Cutting a truncated tetrahedron into fragments: lower bounds in the Hubbard model

The 12 sites have one orbital each, and the 18 bonds are 1–2–…–12, 1–3, 1–10, 2–7, 4–12, 5–12, 6–8 and 9–11. The Hamiltonian is H = −t Σ hᵢⱼ + U Σ nᵢ↑nᵢ↓, where hᵢⱼ = Σσ (c†ᵢσ cⱼσ + h.c.) hops along a bond. Here t = 1 and U = 4, so energies are in units of t.

We bound E₀, the lowest energy of this finite lattice model with 10 electrons, using interacting pieces of at most six sites.

Bounds are rounded outwards (lower ones down, upper ones up), unless marked “about”. Gaps and percentages come from the printed numbers.

From above, the best determinant found, with Sᶻ = 1, gives −10.057 and a Lanczos vector of spin 1 over 627,264 determinants gives E₀ ≤ −12.006, with a hopping energy of −16.1. For a lower bound, put xᵢ = nᵢ − 1 and qᵢ = xᵢ²/2. Since Σxᵢ = −2, the on-site terms equal 4Σqᵢ − 4, and any multiple μ(Σxᵢ + 2) can be subtracted. If H is cut into pieces, E₀ is at least the sum of their lowest eigenvalues, each taken over all electron numbers N and spins S (Anderson's bound).

Start with the bonds. Each term is shared equally among those of the 18 pieces that contain it. Here μ = −3.6, which leaves a constant of 3.2. Like pieces share a row.

piece | how many | N, S | energy ≥
−h₁₂ + (4/3)(q₁ + q₂) + 1.2(x₁ + x₂) | 18 | 1, 1/2 | −1.534

So E₀ ≥ 3.2 − 18×1.534 = −24.412.

The next table tunes the shares, then adds a free-electron piece that spans the whole graph (its minimum is −Σ|one-electron levels|), and then lets overlapping pieces trade terms Sᵢ·Sⱼ, xᵢxⱼ and longer hops that cancel in the sum. Each entry has its own tuned μ.

pieces | how many | sites in each | equal | tuned | free piece | trades | gap/hopping energy | seconds
bonds | 18 | 2 | −23.30 | −23.30 | −16.93 | −16.93 | 31% | 0.2
stars (a site and its neighbours) | 12 | 4 | −15.64 | −14.02 | −14.02 | −14.02 | 13% | 0.3
connected triples | 28 | 3 | −19.09 | −17.14 | −15.71 | −15.16 | 20% | 0.3
connected sets of four | 48 | 4 | −17.84 | −14.02 | −14.02 | −13.93 | 12% | 1.4
bonds with all their neighbours | 18 | 5–6 | −14.98 | −13.33 | −13.33 | −12.97 | 6.0% | 6.7

For the bonds with all their neighbours, the three steps remove 55%, 0% and 12% of the equal shares' gap. Without the free piece, the tuned bonds do worse than simply dropping U, which gives about −18.00.

Here is a whole certificate on the bonds with all their neighbours, with the shares from the column “tuned” rounded. Here μ = −0.6, which leaves a constant of −2.8. 12 pieces are left with no terms. Copies are images under the symmetries of H. A piece's slack is its mean in the symmetry-averaged trial state less its bound.

piece | copies | N, S | energy ≥ | slack
−0.2(h₁₂ + h₅,₁₂) − 0.4(h₁₃ + h₂₃ + h₄₅ + h₄,₁₂) − h₃₄ + 0.55(q₁ + q₂ + q₅ + q₁₂) + 2.9(q₃ + q₄) − 0.05(x₁ + x₂ + x₅ + x₁₂) + 0.7(x₃ + x₄) | 6 | 5, 1/2 | −1.769 | 0.235

So E₀ ≥ −2.8 − 6×1.769 = −13.414. The best entry in the table of all the cuts gives −12.97 ≤ E₀ ≤ −12.006.